Temple and Schur bounds for Fe₃V as a sulfide-bridged cubane

Site 1 is Fe²⁺ (s = 2); sites 2, 3 are Fe³⁺ (s = 5/2); site 4 is V³⁺ (s = 1). H = Σ J Sᵢ·Sⱼ over 6 bonds (model values, cm⁻¹):
J = 450 on 2–3
J = 220 on 1–3
J = 200 on 1–2, 2–4
J = 150 on 3–4
J = 100 on 1–4
Bound E(S), the lowest energy of total spin S, and find the ground state's spin.

Bounds are rounded outwards (lower ones down, upper ones up), and the squared elements w and the terms of Schur's sum are rounded up. Errors and differences come from the printed numbers.

With S(…) summing spins, H is H₀ = 100 S₁·S₄ + 450 S₂·S₃ + 200 S(1,4)·S(2,3) plus V = 20 S₁·S₃ − 50 S₃·S₄. If S(1,4) and S(2,3) have spins a and b, H₀ has Kambe's levels ε = −50 a(a+1) + 125 b(b+1) + 100 S(S+1) − 4337.5. Piece by piece,
  20 S₁·S₃ ≥ −20×2×(5/2 + 1) = −140
  −50 S₃·S₄ ≥ −50×(5/2)×1 = −125
So V ≥ −140 − 125 = −265.

By Weyl, a sector's nth level is at least its nth ε − 265; ρ is this bound for n = 2. Its first Kambe state has ⟨H⟩ = η ≥ E, where each bond of V adds J × projection factors × the dot product of the groups it joins. V's squared elements w to other states follow from 6j symbols, and only nonzero ones are listed. Temple gives E ≥ η − Σw/(ρ − η) if η < ρ. The Schur complement gives E ≥ L if L < ρ and Σ w/(ε − 265 − L) ≤ η − L.

S = 0, 3 multiplets: (a, b) = (1, 1) at ε = −4187.5, (2, 2) at −3887.5, (3, 3) at −3437.5.
  η = −4187.5 + 20×(3/2)×(1/2)×(−2) − 50×(1/2)×(−1/2)×(−2) = −4242.5, and ρ = −4152.5.
  To (2, 2) at −3887.5: w = (20 + 50)²×24/5 = 23520
  Temple: E ≥ −4242.5 − 23520/90 ≥ −4503.9, worse than Weyl's −4452.5.
  Schur: L = −4357.4 works, as 23520/204.9 ≤ 114.79 ≤ 114.9.

S = 1, 9 multiplets: (a, b) = (1, 0) at ε = −4237.5, (2, 1) at −4187.5, (1, 1) at −3987.5, (3, 2) at −3987.5, …
  η = −4237.5 + 0 + 0 = −4237.5, and ρ = −4452.5.
  To (2, 1) at −4187.5: w = (20 + 50)²×35/8 < 21438
  To (1, 1) at −3987.5: w = (3×20 + 50)²×35/24 < 17646
  Temple fails, as η ≥ ρ.
  Schur: L = −4541 works, as 21438/88.5 + 17646/288.5 ≤ 242.24 + 61.17 = 303.41 ≤ 303.5. Weyl's −4502.5 is better.

S = 2, 13 multiplets: (a, b) = (3, 1) at ε = −4087.5, (2, 0) at −4037.5, (2, 1) at −3787.5, (1, 1) at −3587.5, …
  η = −4087.5 + 20×(2/3)×(1/2)×(−4) − 50×(1/2)×(1/3)×(−4) = −24485/6, between −4080.84 and −4080.83, and ρ = −4302.5.
  To (2, 0) at −4037.5: w = (20 + 50)²×49/18 < 13339
  To (2, 1) at −3787.5: w = (20 + 50)²×7/45 < 762.3
  To (3, 2) at −3587.5: w = (2×20 − 50)²×64/45 < 142.3
  To (2, 2) at −3287.5: w = (20 + 50)²×32/225 < 696.9
  Temple fails, as η ≥ ρ.
  Schur: L = −4352.4 works, as 13339/49.9 + 762.3/299.9 + 142.3/499.9 + 696.9/799.9 ≤ 267.32 + 2.55 + 0.29 + 0.88 = 271.04 ≤ 271.56.

Diagonalization certifies −4304.82 ≤ E(0) ≤ −4304.81. Errors from that upper end, relative to η − E ≈ −4242.5 + 4304.81 = 62.31, with Schur and Ritz keeping the lowest Kambe states exactly:
  Weyl: ≥ −4452.5 (237%)
  Temple: ≥ −4503.9 (320%)
  1 state: ≥ −4357.4 (84%), ≤ −4242.5 (100%)
  2 states: ≥ −4305.9 (1.7%), ≤ −4302.7 (3.4%)
Second-order perturbation theory, −4242.5 − 23520/300 ≈ −4320.9, is too low by 26% of η − E.

For other spins Weyl gives E(3) ≥ −4002.5 from (3, 0), E(4) ≥ −2952.5 from (3, 1), E(5) ≥ −1452.5 from (3, 2), and no less for the rest. That leaves S = 0, 1 and 2 open. With every sector diagonalized, E(1) ≤ −4399.96 and any other spin has E ≥ −4304.82, so 1 is lowest, by at least 95.14 cm⁻¹.